Where Temple's bound loses for ¹Ag, ³Bu and ¹Bu in Li₂H₂⁶⁺ (R × 3R/2 rectangle, R = 1.25 bohr)

Two electrons move in the continuum around fixed nuclei: Li(1), H(1), Li(2) and H(2) go round a rectangle, whose side Li(1)–H(1) is R and whose side H(1)–Li(2) is 3R/2, where R = 1.25. In atomic units Ĥ = h₁ + h₂ + 1/r₁₂, with h = −∇²/2 − 3/r_Li(1) − 1/r_H(1) − 3/r_Li(2) − 1/r_H(2). Energies omit the nuclear repulsion, 2·3/1.25 + 2·3/1.875 + 1/2.2535 + 9/2.2535 ≈ 12.438. The point group is C2h, with Li(1) at (1.13, 0, 0), H(1) at (0.43, 1.04, 0), Li(2) at (−1.13, 0, 0) and H(2) at (−0.43, −1.04, 0). In each of the sectors ¹Ag (totally symmetric), ³Bu (transforming like x) and ¹Bu, the levels are E₀ ≤ E₁ ≤ …, with each multiplet counted once. How is a trial function's residual spread over kinetic energy, and what does weighting it gain?

Bounds are rounded outwards (lower ones and ρ down, upper ones up), and gaps and percentages come from the printed numbers. Gaps, w and w·m are rounded up, and shares of ‖r‖² down.

Certified lower bounds on the levels of h include −7.286 (1ag), −7.144 (1bu), −4.468 (2ag) and −4.274 (2bu). Their sums bound the levels of Ĥ, as the repulsion is positive. Bazley's projection, 1/r₁₂ ≥ (Q r₁₂ Q)⁻¹ with Q spanned by the pairs of 36 orbitals, restores part of it:

sector | some low configurations without repulsion | Bazley's E₀ ≥ | Bazley's E₁ ≥
¹Ag | (1ag)² −14.572, (1bu)² −14.288, 1ag 2ag −11.754 | −13.981 | −12.876
³Bu | 1ag 1bu −14.430, 1bu 2ag −11.612, 1ag 2bu −11.560 | −13.961 | −10.999
¹Bu | 1ag 1bu −14.430, 1bu 2ag −11.612, 1ag 2bu −11.560 | −12.900 | −10.946

For a normalized ψ of K symmetrized correlated Gaussians, λ = ⟨Ĥ⟩ is an upper bound and r = (Ĥ − λ)ψ is the residual. If λ < ρ ≤ E₁, then (Ĥ − E₀)(Ĥ − ρ) ≥ 0, which gives Temple's E₀ ≥ λ − ‖r‖²/(ρ − λ). Even with half its kinetic energy, h is certified to stay above −14. So with T the electrons' kinetic energy and any s > 0, Ĥ + c ≥ (T + s)/2 for c = 28 + s/2. Dividing the product by Ĥ + c discounts the residual's short wavelengths, and gives the weighted bound E₀ ≥ λ − μ(ρ + c)/(ρ − λ) for a certified μ ≥ 2⟨r|(T + s)⁻¹|r⟩. Both norms are rounded up far enough to cover the rounding of λ.

Both norms come from m(t) = ⟨r|exp(−tT)|r⟩, in which kinetic energies above about 1/t are damped: ‖r‖² = m(0), and μ must be at least 2∫exp(−st)m(t)dt over t > 0. That integrand is convex, so trapezoids overestimate it, and any μ ≥ Σ w·m will do. The weight w is exp(−st) times the lengths of the intervals beside t, with 2/s for the unbounded one. Each sector's first table has m for several bases, and that sum for the largest, all rounded up. Its second compares some smaller bases' gaps with their error, estimated by the height δ of their λ above the best one.

¹Ag has ρ = −12.876, s = 5 and c = 30.5:

t | m, K = 16 | m, K = 64 | m, K = 256 | w | w·m
0 | 8.97 | 1.53 | 0.304 | 1.00×10⁻⁶ | 3.04×10⁻⁷
1×10⁻⁶ | not computed | not computed | 0.00731 | 5.00×10⁻⁶ | 3.66×10⁻⁸
5×10⁻⁶ | not computed | 0.170 | 0.00265 | 1.90×10⁻⁵ | 5.04×10⁻⁸
2×10⁻⁵ | not computed | 0.0692 | 0.000987 | 9.50×10⁻⁵ | 9.38×10⁻⁸
0.0001 | 1.49 | 0.0252 | 0.000323 | 0.000480 | 1.56×10⁻⁷
0.0005 | 0.339 | 0.00793 | 0.000126 | 0.00190 | 2.40×10⁻⁷
0.002 | 0.123 | 0.00265 | 5.26×10⁻⁵ | 0.00941 | 4.95×10⁻⁷
0.01 | 0.0369 | 0.000734 | 1.36×10⁻⁵ | 0.0457 | 6.22×10⁻⁷
0.05 | 0.00898 | 0.000174 | 2.20×10⁻⁶ | 0.148 | 3.26×10⁻⁷
0.2 | 0.00147 | 2.44×10⁻⁵ | 2.52×10⁻⁷ | 0.203 | 5.12×10⁻⁸

The sum is at most 2.38×10⁻⁶. With μ = 2.38×10⁻⁶ and λ = −13.9647027 the gap is 2.38×10⁻⁶·17.624/1.0887027 ≤ 0.0000386, against Temple's 0.304/1.0887027 ≤ 0.280. So E₀ ∈ [−13.9647413, −13.9647027].

K | λ | δ | ‖r‖² | μ | Temple gap/δ | weighted gap/δ
1 | −13.082 | 0.883 | 49.2 | 1.52 | 270 | 147
2 | −13.745 | 0.220 | 43.2 | 0.441 | 226 | 41
4 | −13.902 | 0.0627 | 29.1 | 0.121 | 452 | 33
8 | −13.949 | 0.0157 | 14.3 | 0.0305 | 849 | 32

³Bu has ρ = −10.999, s = 5 and c = 30.5:

t | m, K = 16 | m, K = 64 | m, K = 256 | w | w·m
0 | 6.60 | 1.38 | 0.333 | 2.00×10⁻⁷ | 6.66×10⁻⁸
2×10⁻⁷ | not computed | not computed | 0.0273 | 1.00×10⁻⁶ | 2.73×10⁻⁸
1×10⁻⁶ | not computed | not computed | 0.00360 | 4.80×10⁻⁶ | 1.73×10⁻⁸
5×10⁻⁶ | not computed | 0.144 | 0.00103 | 1.90×10⁻⁵ | 1.96×10⁻⁸
2×10⁻⁵ | 2.21 | 0.0545 | 0.000456 | 9.50×10⁻⁵ | 4.34×10⁻⁸
0.0001 | 0.632 | 0.0134 | 0.000183 | 0.000480 | 8.79×10⁻⁸
0.0005 | 0.182 | 0.00347 | 7.16×10⁻⁵ | 0.00190 | 1.37×10⁻⁷
0.002 | 0.0679 | 0.00120 | 3.13×10⁻⁵ | 0.00941 | 2.95×10⁻⁷
0.01 | 0.0186 | 0.000338 | 9.10×10⁻⁶ | 0.0457 | 4.16×10⁻⁷
0.05 | 0.00424 | 6.88×10⁻⁵ | 1.43×10⁻⁶ | 0.148 | 2.12×10⁻⁷
0.2 | 0.000713 | 9.02×10⁻⁶ | 1.51×10⁻⁷ | 0.203 | 3.07×10⁻⁸

The sum is at most 1.36×10⁻⁶. With μ = 1.36×10⁻⁶ and λ = −13.94684626 the gap is 1.36×10⁻⁶·19.501/2.94784626 ≤ 0.00000900, against Temple's 0.333/2.94784626 ≤ 0.113. So E₀ ∈ [−13.94685526, −13.94684626].

K | λ | δ | ‖r‖² | μ | Temple gap/δ | weighted gap/δ
2 | −13.742 | 0.205 | 43.2 | 0.432 | 77 | 15
4 | −13.894 | 0.0528 | 28.9 | 0.114 | 189 | 15
16 | −13.9453 | 0.00155 | 6.60 | 0.00326 | 1445 | 14
32 | −13.94663 | 0.000216 | 2.84 | 0.000513 | 4461 | 16
64 | −13.946821 | 2.53×10⁻⁵ | 1.38 | 6.67×10⁻⁵ | 18504 | 17

¹Bu has ρ = −10.946, s = 5 and c = 30.5:

t | m, K = 16 | m, K = 64 | m, K = 256 | w | w·m
0 | 8.07 | 1.75 | 0.346 | 1.00×10⁻⁶ | 3.46×10⁻⁷
1×10⁻⁶ | not computed | not computed | 0.0135 | 5.00×10⁻⁶ | 6.75×10⁻⁸
5×10⁻⁶ | not computed | not computed | 0.00429 | 1.90×10⁻⁵ | 8.16×10⁻⁸
2×10⁻⁵ | not computed | 0.131 | 0.00166 | 9.50×10⁻⁵ | 1.58×10⁻⁷
0.0001 | 1.83 | 0.0476 | 0.000593 | 0.000480 | 2.85×10⁻⁷
0.0005 | 0.577 | 0.0166 | 0.000224 | 0.00190 | 4.26×10⁻⁷
0.002 | 0.218 | 0.00573 | 9.52×10⁻⁵ | 0.00941 | 8.96×10⁻⁷
0.01 | 0.0582 | 0.00161 | 2.78×10⁻⁵ | 0.0457 | 1.28×10⁻⁶
0.05 | 0.0140 | 0.000313 | 4.71×10⁻⁶ | 0.148 | 6.98×10⁻⁷
0.2 | 0.00229 | 4.00×10⁻⁵ | 5.47×10⁻⁷ | 0.203 | 1.12×10⁻⁷

The sum is at most 4.36×10⁻⁶. With μ = 4.36×10⁻⁶ and λ = −12.7433952 the gap is 4.36×10⁻⁶·19.554/1.7973952 ≤ 0.0000475, against Temple's 0.346/1.7973952 ≤ 0.193. So E₀ ∈ [−12.7434427, −12.7433952].

K | λ | δ | ‖r‖² | μ | Temple gap/δ | weighted gap/δ
1 | −11.952 | 0.791 | 38.6 | 1.33 | 49 | 33
2 | −12.527 | 0.216 | 34.8 | 0.410 | 102 | 23
4 | −12.676 | 0.0674 | 22.7 | 0.127 | 195 | 21
8 | −12.721 | 0.0224 | 13.7 | 0.0373 | 345 | 18
64 | −12.74328 | 0.000115 | 1.75 | 0.000284 | 8467 | 27

At most 2.72 m(t) of ‖r‖² can lie at kinetic energies T < 1/t, so the rest lies higher. That share is shown for the largest basis, using a lower bound on its ‖r‖². The table also gives the factors by which the error and the two norms fall as K grows, and the enclosure's width relative to the ionization energy (the ion's ground energy, from a separate trial function, less this level's upper bound: −7.280 + 13.964 = 6.684 for ¹Ag, −7.280 + 13.946 = 6.666 for ³Bu, −7.280 + 12.743 = 5.463 for ¹Bu).

sector | share of ‖r‖² | K | δ falls by | μ by | ‖r‖² by | width | seconds for the largest basis
¹Ag | 1 − 2.72·0.00731/0.303 ≥ 93% at T > 1000000 | 2 → 8 | 14 | 14 | 3.0 | 0.00058% | 100
³Bu | 1 − 2.72·0.0273/0.332 ≥ 77% at T > 5000000 | 16 → 64 | 61 | 49 | 4.8 | 0.00014% | 100
¹Bu | 1 − 2.72·0.0135/0.345 ≥ 89% at T > 1000000 | 4 → 64 | 586 | 447 | 13 | 0.00087% | 100